Blume–Emery–Griffiths model on the fcc lattice, with J₁, K₁, h and D

The infinite fcc lattice consists of the integer points (x, y, z) with x + y + z even, with metric R² = x² + y² + z². Each site has a spin S = 0 or ±1, and H = Σ J SᵢSⱼ + Σ K Sᵢ²Sⱼ² + Σ D Sᵢ² − Σ h Sᵢ, counting each pair once, with couplings labelled by symmetry class.

class | R² | example | pairs per site
1 | 2 | (0,0,0) to (1,1,0) | 6

Bound the ground-state energy per site, E₀, for (J₁, K₁, h, D) = (4, 3, 1, 1), (2, 1, 33, 2), (3, 1, 9, 4), (3, −1, 1, 4), (4, 1, 20, 1), (1, −1, 5, 5) and (3, 1, 32, 1).

With spatial averages M = ⟨S⟩, Q = ⟨S²⟩, C = ⟨SᵢSⱼ⟩ and X = ⟨Sᵢ²Sⱼ²⟩, the energy per site is E = 6J₁C₁ + 6K₁X₁ − hM + DQ. An inequality that holds in every state of a small cluster can be averaged over all the cluster's symmetry images. That makes it a linear constraint on these moments in any configuration, periodic or not. Below, a, b, c, … are the values on a cluster's sites, in order, and brackets give the classes of their pairs. Each step adds a constraint that the last optimum violates, and minimizes E again. The steps were picked from a wider search, with the final certificate known.

For (4, 3, 1, 1), E = −M + Q + 24C₁ + 18X₁. Term by term, E ≥ −25 at the moments (M, Q, C₁, X₁) = (1, 0, −1, 0).
On the site a (0,0,0), the integer N = a has ⟨N⟩ = M and ⟨N²⟩ = Q, so N(N−1) ≥ 0 gives L₁ = −M + Q ≥ 0. It was −1 at the last optimum; now linear programming gives E ≥ −24 at (1, 1, −1, 0).
On (0,0,0), (1,1,0) [in class 1], (a+b)(a+b−1) ≥ 0 gives L₂ = −M + Q + C₁ ≥ 0. It was −1; now E ≥ −23 at (0, 1, −1, 0).
On the sites of L₂, ab + a²b² ≥ 0 in all 3² states, so L₃ = C₁ + X₁ ≥ 0. It was −1; now E ≥ −5 at (0, 1, −1, 1).
On the regular tetrahedron a (0,0,0), b (1,1,0), c (1,0,1), d (0,1,1) [all pairs in class 1], N = a+b+c+d has ⟨N⟩ = 4M and ⟨N²⟩ = 4Q + 12C₁, so N(N−1) ≥ 0 gives L₄ = −M + Q + 3C₁ ≥ 0. It was −2; now E ≥ −2 at (−1, 1, −2/3, 2/3).
On the sites of L₄, N = a+b+c+d has ⟨N⟩ = 4M and ⟨N²⟩ = 4Q + 12C₁, so N(N+1) ≥ 0 gives L₅ = M + Q + 3C₁ ≥ 0. It was −2; now E ≥ −1 at (0, 1, −1/3, 1/3).
On (0,0,0), (1,1,0), (1,0,1) [all pairs in class 1], −a² − b² − c² + a²b² + a²c² + b²c² ≥ −1 in all 3³ states, so L₆ = 1 − 3Q + 3X₁ ≥ 0. It was −1; now E ≥ −1/2 at (0, 1/2, −1/6, 1/6).
The certificate is E + 1/2 = (33/2)L₃ + (7/4)L₄ + (3/4)L₅ + (1/2)L₆, in which no term is negative. From above, a search of periodic cells suggests S = −1 at (0,0,0); S = +1 at (1,0,1); otherwise S = 0, with periods (2,0,0), (0,2,0), (0,0,2) (4-site cell). Per cell SᵢSⱼ sums to −4 over 24 pairs, which matches the optimum, so E₀ = −1/2.
Relative to the ordering energy (a uniformly random configuration’s energy minus this one’s), 26/3 + 1/2 = 55/6, the gap went 267%, 256%, 245%, 49%, 16%, 5.5%, 0, and dropping one constraint reopens it to 20% (L₃), 13% (L₄), 16% (L₅) or 5.5% (L₆). For general couplings the multipliers are (18K₁ + 3D − 6J₁)/2 on L₃, (6J₁ − 6K₁ + 2h − D)/4 on L₄, (6J₁ − 6K₁ − 2h − D)/4 on L₅ and (2J₁ − 2K₁ − D)/2 on L₆. Varying D alone, the proof holds for −10 ≤ D ≤ 2. Above 2 the structure is beaten by S = 0 everywhere, with moments (0, 0, 0, 0).

For (2, 1, 33, 2), E = −33M + 2Q + 12C₁ + 6X₁. With L₁ to L₆, E ≥ −27 at (1, 1, 0, 2/3).
On the sites of L₂, (a+b−1)(a+b−2) ≥ 0 gives L₇ = 1 − 3M + Q + C₁ ≥ 0. It was −1; now E ≥ −129/8 at (5/8, 1, −1/8, 2/3).
On the sites of L₂, −a² − b² + a²b² ≥ −1 in all 3² states, so L₈ = 1 − 2Q + X₁ ≥ 0. It was −1/3; now E ≥ −361/24 at (13/24, 2/3, −1/24, 1/3).
On the sites of L₆, (a+b+c−1)(a+b+c−2) ≥ 0 gives L₉ = 2 − 9M + 3Q + 6C₁ ≥ 0. It was −9/8; now E ≥ −44/3 at (2/3, 2/3, 1/3, 1/3).
On the sites of L₄, N = a+b+c+d has ⟨N⟩ = 4M and ⟨N²⟩ = 4Q + 12C₁, so (N−2)(N−3) ≥ 0 gives L₁₀ = 3 − 10M + 2Q + 6C₁ ≥ 0. It was −1/3; now E ≥ −57/4 at (3/4, 3/4, 1/2, 1/2).
The certificate is E + 57/4 = 7L₁ + (9/2)L₇ + 6L₈ + (5/4)L₁₀. Take S = 0 at (0,0,0); otherwise S = +1, with periods (2,0,0), (0,2,0), (0,0,2) (4-site cell). Per cell SᵢSⱼ sums to 12 over 24 pairs, which matches the optimum, so E₀ = −57/4.
Relative to the ordering energy, 4 + 57/4 = 73/4, the gap went 70%, 10%, 4.3%, 2.3%, 0, and dropping one constraint reopens it to 1.6% (L₁), 4.1% (L₇), 6.2% (L₈) or 2.3% (L₁₀). The simpler choice of S = +1 everywhere has moments (1, 1, 1, 1), so the certificate's nonzero term is L₁₀ = 1, and it lies (5/4)·1 = 5/4 above the lower bound.

For (3, 1, 9, 4), E = −9M + 4Q + 18C₁ + 6X₁. With L₁ to L₁₀, E ≥ −5/3 at (1/3, 1/3, 0, 0).
On the sites of L₄, N = a+b+c+d has ⟨N⟩ = 4M and ⟨N²⟩ = 4Q + 12C₁, so (N−1)(N−2) ≥ 0 gives L₁₁ = 1 − 6M + 2Q + 6C₁ ≥ 0. It was −1/3; now E ≥ −5/4 at (1/4, 1/4, 0, 0).
The certificate is E + 5/4 = 6L₃ + (3/2)L₄ + (5/4)L₁₁. Take S = +1 at (0,0,0); otherwise S = 0, with periods (2,0,0), (0,2,0), (0,0,2) (4-site cell). Per cell SᵢSⱼ sums to 0 over 24 pairs, which matches the optimum, so E₀ = −5/4.
Relative to the ordering energy, 16/3 + 5/4 = 79/12, the gap went 6.3%, 0, and dropping one constraint reopens it to 2.5% (L₃), 5.7% (L₄) or 6.3% (L₁₁). For general couplings the multipliers are 6J₁ − 3D on L₃, (3D − h)/2 on L₄, (h − D)/4 on L₁₁ and 6K₁ + 3D − 6J₁ on X₁. Varying h alone, the proof holds for 4 ≤ h ≤ 12. Below 4 the structure is beaten by S = −1 at (0,0,0); S = +1 at (1,0,1); otherwise S = 0, with periods (2,0,0), (0,2,0), (0,0,2) (4-site cell), with moments (0, 1/2, −1/6, 1/6).

For (3, −1, 1, 4), E = −M + 4Q + 18C₁ − 6X₁. With L₁ to L₁₁, E ≥ −8 at (0, 1, −1/3, 1).
The certificate is E + 8 = (7/2)L₄ + (5/2)L₅ + 2(1 − Q) + 6(1 − X₁). Take S = −1 where y ≡ 0 mod 2; otherwise S = +1 (2-site cell). Per cell SᵢSⱼ sums to −4 over 12 pairs, which matches the optimum, so E₀ = −8.
Relative to the ordering energy, 8, dropping one constraint reopens the gap to 11% (L₄) or 63% (L₅). As M = −(1/2)L₄ + (1/2)L₅, any configuration within ε of E₀ has −(1/7)ε ≤ M ≤ (1/5)ε.

For (4, 1, 20, 1), E = −20M + Q + 24C₁ + 6X₁. With L₁ to L₁₁, E ≥ −17/3 at (1/4, 2/3, −5/36, 1/3).
On the regular tetrahedron a (0,0,0), b (1,1,0), c (1,0,1), d (0,1,1), add these lines, whose means follow the arrows:
  −(a + b + c + d) → −4M
  −(a² + b² + c² + d²) → −4Q
  ab + ac + ad + bc + bd + cd → 6C₁
  a²b² + a²c² + a²d² + b²c² + b²d² + c²d² → 6X₁
Over 3⁴ states the least sum is −2, so L₁₂ = 1 − 2M − 2Q + 3C₁ + 3X₁ ≥ 0. It was −1/4; now E ≥ −21/4 at (1/4, 3/4, −1/6, 1/2).
The certificate is E + 21/4 = (7/6)L₄ + L₈ + (31/12)L₁₁ + (5/3)L₁₂. Take S = −1 at (0,0,0); S = 0 at (0,1,1); otherwise S = +1, with periods (2,0,0), (0,2,0), (0,0,2) (4-site cell). Per cell SᵢSⱼ sums to −4 over 24 pairs, which matches the optimum, so E₀ = −21/4.
Relative to the ordering energy, 10/3 + 21/4 = 103/12, the gap went 4.9%, 0, and dropping one constraint reopens it to 3.4% (L₄), 2.9% (L₈), 15% (L₁₁) or 4.9% (L₁₂). The simpler choice of S = +1 where y ≡ 0 mod 2; otherwise S = 0 (2-site cell) has moments (1/2, 1/2, 1/6, 1/6), so the certificate's nonzero terms are L₄ = 1/2 and L₈ = 1/6, and it lies (7/6)·(1/2) + 1/6 = 3/4 above the lower bound.

For (1, −1, 5, 5), E = −5M + 5Q + 6C₁ − 6X₁. With L₁ to L₁₂, E ≥ −6 at (1/4, 1/4, 0, 1).
On the sites of L₂, −a − b + a² + b² + ab − a²b² ≥ 0 in all 3² states, so L₁₃ = −2M + 2Q + C₁ − X₁ ≥ 0. It was −1; now E ≥ −21/5 at (1/4, 17/20, −1/5, 1).
On the sites of L₁₂, add:
  −3(a + b + c + d) → −12M
  3(a² + b² + c² + d²) → 12Q
  3(ab + ac + ad + bc + bd + cd) → 18C₁
  −(a²b² + a²c² + a²d² + b²c² + b²d² + c²d²) → −6X₁
Over 3⁴ states the least sum is 0, so L₁₄ = −2M + 2Q + 3C₁ − X₁ ≥ 0. It was −2/5; now E ≥ −7/2 at (1/2, 1, 0, 1).
The certificate is E + 7/2 = (3/4)L₁₃ + (7/4)L₁₄ + (7/2)(1 − X₁). Take S = −1 at (0,0,0); otherwise S = +1, with periods (2,0,0), (0,2,0), (0,0,2) (4-site cell). Per cell SᵢSⱼ sums to 0 over 24 pairs, which matches the optimum, so E₀ = −7/2.
Relative to the ordering energy, 2/3 + 7/2 = 25/6, the gap went 60%, 17%, 0, and dropping one constraint reopens it to 12% (L₁₃) or 17% (L₁₄). For general couplings the multipliers are (h − D)/8 on L₁₀, (3h + 9D − 48J₁)/16 on L₁₃, (48J₁ − 5h + D)/16 on L₁₄ and (h − 48K₁ − 5D)/8 on (1 − X₁). Varying h alone, the proof holds for 5 ≤ h ≤ 53/5.

For (3, 1, 32, 1), E = −32M + Q + 18C₁ + 6X₁. With L₁ to L₁₄, E ≥ −35/3 at (2/3, 2/3, 7/18, 1/3).
On the sites of L₁₂, add:
  −2(a + b + c + d) → −8M
  −2(a² + b² + c² + d²) → −8Q
  ab + ac + ad + bc + bd + cd → 6C₁
  a²b² + a²c² + a²d² + b²c² + b²d² + c²d² → 6X₁
Over 3⁴ states the least sum is −6, so L₁₅ = 3 − 4M − 4Q + 3C₁ + 3X₁ ≥ 0. It was −1/6; now E ≥ −23/2 at (1/2, 1/2, 1/6, 1/6).
The certificate is E + 23/2 = (9/2)L₁ + 2L₁₀ + (1/4)L₁₂ + (7/4)L₁₅. Take S = +1 where y ≡ 0 mod 2; otherwise S = 0 (2-site cell). Per cell SᵢSⱼ sums to 2 over 12 pairs, which matches the optimum, so E₀ = −23/2.
Relative to the ordering energy, 10/3 + 23/2 = 89/6, the gap went 1.1%, 0, and dropping one constraint reopens it to 1.7% (L₁) or 1.1% (L₁₅). Dropping just L₁₀ or L₁₂ costs nothing. As M = 1/2 − (1/2)L₁ + (1/4)L₁₂ − (1/4)L₁₅, any configuration within ε of E₀ has 1/2 − (1/7)ε ≤ M ≤ 1/2 + ε.

The searches whose results were kept took 1 s.